Gap of an XYZ ferromagnet at its factorizing field on the Shastry–Sutherland lattice

Spins ½ sit on the Shastry–Sutherland lattice (each site has 4 axial bonds and 1 diagonal bond). H sums a term h over the bonds: P + (3/2)Q on axial bonds and P + Q on diagonal bonds, where P projects on 2|↑↑⟩ − 3|↓↓⟩ and Q on the singlet. Bound the least nonzero level Δ in the limit of large tori.

All bounds are rounded outwards (lower ones down, upper ones up). The percentage width comes from the printed bounds.

In Pauli matrices, h = 5/8 − (63/104)XX′ − (15/104)YY′ − (1/8)ZZ′ − (5/52)(Z + Z′) on axial bonds and h = 1/2 − (25/52)XX′ − (1/52)YY′ − (5/52)(Z + Z′) on diagonal bonds. The two uniform products of |↑⟩ ± (√6/3)|↓⟩ have zero energy, and overlap by 1/5 per site.

Upper bounds. Call one ground state's spin 0 and the orthogonal spin 1. Then h on axial bonds gives 01 the energy 63/52 and 11 the energy 1/13, with amplitude −15/52 for 01 ↔ 10 and −√6/13 for 01 ↔ 11; h on diagonal bonds gives 01 the energy 25/26 and 11 the energy 1/13, with amplitude −1/26 for 01 ↔ 10 and −√6/13 for 01 ↔ 11. Waves of a few flips become orthogonal to both ground states on large tori. One flip spread evenly over all sites costs 4 × 12/13 + 1 × 12/13 = 60/13. The normalized uniform waves of one flip, two on axial bonds and two on diagonal bonds have the matrix [[60/13,−4√3/13,−2√3/13], [−4√3/13,120/13,−15/26], [−2√3/13,−15/26,127/13]], whose lowest level gives Δ ≤ 4.54. Bloch waves of all configurations within 1, 2 moves of one flip (14, 68 per cell, 0.07 s) give 4.54, 4.53, and 97.8% of the best one's weight is on single flips. Allowing up to 4 moves gains nothing in the first 3 digits.

Lower bounds come from H² ≥ γH. In H², products of disjoint bonds are ≥ 0, and adjacent ones obey {h,h′} ≥ −c(h + h′), with c set by the worse parity sector of three spins:
axial then axial, on ↓↑↑, ↑↓↑, ↑↑↓, ↓↓↓: h + h′ = [[55,−39,0,−24], [−39,78,−39,0], [0,−39,55,−24], [−24,0,−24,72]]/52, {h,h′} = [[1248,−2145,2097,−1800], [−2145,3042,−2145,1872], [2097,−2145,1248,−1800], [−1800,1872,−1800,2592]]/2704, c = 0.2969 ≤ 0.297
axial then diagonal, on ↓↑↑, ↑↓↑, ↑↑↓, ↓↓↓: h + h′ = [[55,−39,0,−24], [−39,65,−26,0], [0,−26,42,−24], [−24,0,−24,72]]/52, {h,h′} = [[624,−819,795,−900], [−819,1014,−715,780], [795,−715,416,−744], [−900,780,−744,1296]]/1352, c = 0.2283 ≤ 0.229
Also h ≤ h² ≤ (3/2)h on axial bonds and h² = h on diagonal bonds. So the weakest bonds, the axial ones, are left with γ = 1 − 6 × 0.297 − 2 × 0.229 ≈ −1.2, which proves nothing.

Knabe's argument squares the star of bonds at each site, which counts each adjacent pair once and each h² twice. The star of 5 has gap ≥ 0.95. Then the weakest bonds, the axial ones, are left with γ = 0.95 + 0.95 − 3/2, and Δ ≥ 2/5.
The triangles of bonds have gap 21/13. Square each instead, correct the count of h², and pay c for the adjacent pairs left over. Then the weakest bonds, the axial ones, are left with γ = 1 × 21/13 − 5 × 0.297 − 1 × 0.229 ≈ −0.099, which proves nothing.

A semidefinite program instead splits H² − γH, sharing out its nearby products and each P and Q among clusters so that every cluster's operator is ≥ 0:
clusters added | shapes so far | unknown weights | Δ ≥ | seconds
three connected sites | 4 | 12 | 0.750 | 0.04
a site with its neighbours and all their mutual bonds | 5 | 38 | 2.03 | 0.1
loops of 3 and 4 sites | 6 | 42 | 2.91 | 0.1
all connected sets of 4 | 20 | 171 | 2.91 | 0.3
all connected sets of 5 | 72 | 1005 | 4.13 | 3
Without the products of disjoint bonds, the last row would give 1.90.

So 4.13 ≤ Δ ≤ 4.53, a width of 8.8% of the upper bound.